A donor in a prolate valley and a parabolic well

The masses along x, y and z are 1, 1 and 10. In effective atomic units H = ½p_x² + ½p_y² + 0.05p_z² + 0.0005z² − 1/r. Enclose E, the lowest level with L_z = m = 2 and even parity under z → −z, in the 3D continuum.

Bounds are rounded outwards (lower ones down, upper ones up). Gaps and percentages come from the printed numbers.

Without the attraction the spectrum starts at E₀ = 0.005, the zero-point energy of the well.

Lowering every inverse mass to 0.1 and dropping the harmonic term leaves a Coulomb level with n = 3, so E ≥ −1/(2·0.1·3²) ≥ −0.55556. The kinetic energy contains 0.05(p_x² + p_y² + p_z²) and 0.45(p_x² + p_y²). Each can take part of the charge, as a Coulomb problem in 3 and 2 dimensions with n ≥ 3 and 5/2. Shares in the ratio 0.9 : 5.625 give E ≥ −1/13.05 ≥ −0.07663. From above, the trial function r² e^(−λr) with nℓ = 3d has ⟨H⟩ = (61/140)λ² − (1/3)λ + 0.001/λ², and λ = 0.41 gives E ≤ −0.05747.

To prove E ≥ ε, show that H − ε has no negative eigenvalue. For a share t of the kinetic energy, write H − ε = [t(p² + λ²)/2 − 1/r] + W. The bracket is diagonal in the Sturmians, which are Coulomb functions with the common exponent λ and ⟨1/r⟩ = 1. Its entries are tλn − 1, with n = radial nodes + ℓ + 1, so only the first few are negative. W is a sum of squares ‖Xψ‖². Projecting each Xψ on a few Sturmians can only lower it, and leaves a finite matrix (Bazley–Fox).

Take t = 0.1, λ = 1.45 and ε = −0.10513, so that W = 0.45(p_x² + p_y²) + 0.0005z² + 0.000005. Drop the last term, which is positive. Let c₁ to c₈ be ψ's coefficients on (nℓ) = 3d, 4d, 5d, 5g, 6d, 6g, 7d, 7g. The bracket is nonnegative on all others, and on these it gives
  −0.565c₁² − 0.42c₂² − 0.275c₃² − 0.275c₄² − 0.13c₅² − 0.13c₆² + 0.015c₇² + 0.015c₈².
Projected on n ≤ 5, the term in p_x² + p_y² adds
  1.653(c₁ + (17√6/114)c₂ − 0.1149c₃ + (25√7/266)c₄ − (2√14/133)c₅ + 0.07863c₆)²
  + 1.751(c₂ + (9√14/119)c₃ − (√42/714)c₄ − (4√21/119)c₅ + 0.2153c₆)²
  + 1.184(c₃ − (√3/54)c₄ + (√6/4)c₅ − (√30/54)c₆)²
  + 0.7250(c₄ + (√10/10)c₆)²
  + 0.6525(c₅)²
  + 0.6525(c₆)².
The term in z² adds
  9.841e-4(c₁ − (√6/2)c₂ + (√21/7)c₃ + (5√7/7)c₄ − (√14/28)c₅ − (√70/14)c₆)²
  + 0.001476(c₂ − (3√14/7)c₃ − (10√42/63)c₄ + (3√21/14)c₅ + 2.114c₆ − (√21/21)c₇ − (√2310/63)c₈)².
The sum has the diagonal 1.09, 1.55, 1.08, 0.559, 1.01, 0.706, 0.0151, 0.0159. Eliminating c₈ down to c₁ gives the pivots 0.016, 0.015, 0.705, 0.988, 0.464, 0.632, 0.705, 0.251. With no negative pivots, E ≥ −0.10513.

Now every square is projected on n ≤ N + 1 and ℓ ≤ max ℓ + 1. The upper bound is Rayleigh–Ritz's on n ≤ N, with its own λ, and both are checked in interval arithmetic.
N | max ℓ | functions | λ | t | lower | upper | gap/binding | seconds, given λ
3 | 2 | 1 | 1.7 | 0.099 | −0.144 | −0.057 | 1.2 | 0.06
4 | 3 | 2 | 1.5 | 0.096 | −0.108 | −0.057 | 0.70 | 0.08
5 | 4 | 4 | 1.3 | 0.099 | −0.087 | −0.0651 | 0.30 | 0.06
7 | 6 | 9 | 1.3 | 0.09 | −0.0761 | −0.06713 | 0.12 | 0.07
9 | 8 | 16 | 1 | 0.099 | −0.06888 | −0.06776 | 0.015 | 0.06
12 | 11 | 30 | 0.8 | 0.099 | −0.068135 | −0.067994 | 0.0019 | 0.08
16 | 15 | 56 | 1 | 0.099 | −0.0680740 | −0.0680636 | 1.4e-4 | 0.1
22 | 19 | 108 | 1 | 0.099 | −0.06807006 | −0.06806942 | 8.8e-6 | 0.1
30 | 23 | 198 | 1.5 | 0.062 | −0.068069833 | −0.068069789 | 6.0e-7 | 0.2
λ and t are only roughly tuned in each row, so a row can do worse than an earlier bound. The binding energy obeys 0.073069789 ≤ E₀ − E ≤ 0.073069833, and relative gaps use its lower end. The earlier lower bounds fall short of the best upper one by 667% (heaviest mass), 12% (split charge) and 51% (the worked projection).

At N = 16 and ε = −0.0680740, W = 0.4505(p_x² + p_y²) + 0.0005|p_z − 0.1iz|² + 0.000495z² + 0.018624. Without the term in p_x² + p_y², the bound is −0.57; without |p_z − 0.1iz|², the bound is −0.068089; without z², the bound is −0.0695.

Keeping only the lowest angular momenta, at N = 16 and the same λ, with t searched afresh:
max ℓ | its weight in ψ at N = 30 (uncertified) | lower | upper
2 | 0.7930 | none found | −0.0576
4 | 0.1592 | none found | −0.0651
6 | 0.0367 | −0.0702 | −0.06719
8 | 0.0085 | −0.06847 | −0.06781
10 | 0.0020 | −0.068157 | −0.067998

The best Ritz function's moments (uncertified), with the first trial's in brackets, are ⟨1/r⟩ ≈ 0.141 (0.137), ⟨x² + y²⟩ ≈ 77.4 (71.4), ⟨z²⟩ ≈ 2.54 (11.9), ⟨p_x² + p_y²⟩ ≈ 0.134 (0.144) and ⟨p_z²⟩ ≈ 0.102 (0.0240).

Other levels, bounded the same way:
sector | level | lower | upper | level − E ≥ | ≤
m = 0, even in z | 1 | −0.922365 | −0.922342 | −0.854296 | −0.854272
m = 1, even in z | 1 | −0.173362 | −0.173360 | −0.105293 | −0.105290

Varying the coefficient of z²:
coefficient of z² | E₀ | binding at least | at most
0.00008 | 0.002 | 0.071225 | 0.071227
0.00032 | 0.004 | 0.072540 | 0.072542
0.0005 | 0.005 | 0.073069 | 0.073070
0.00128 | 0.008 | 0.074288 | 0.074293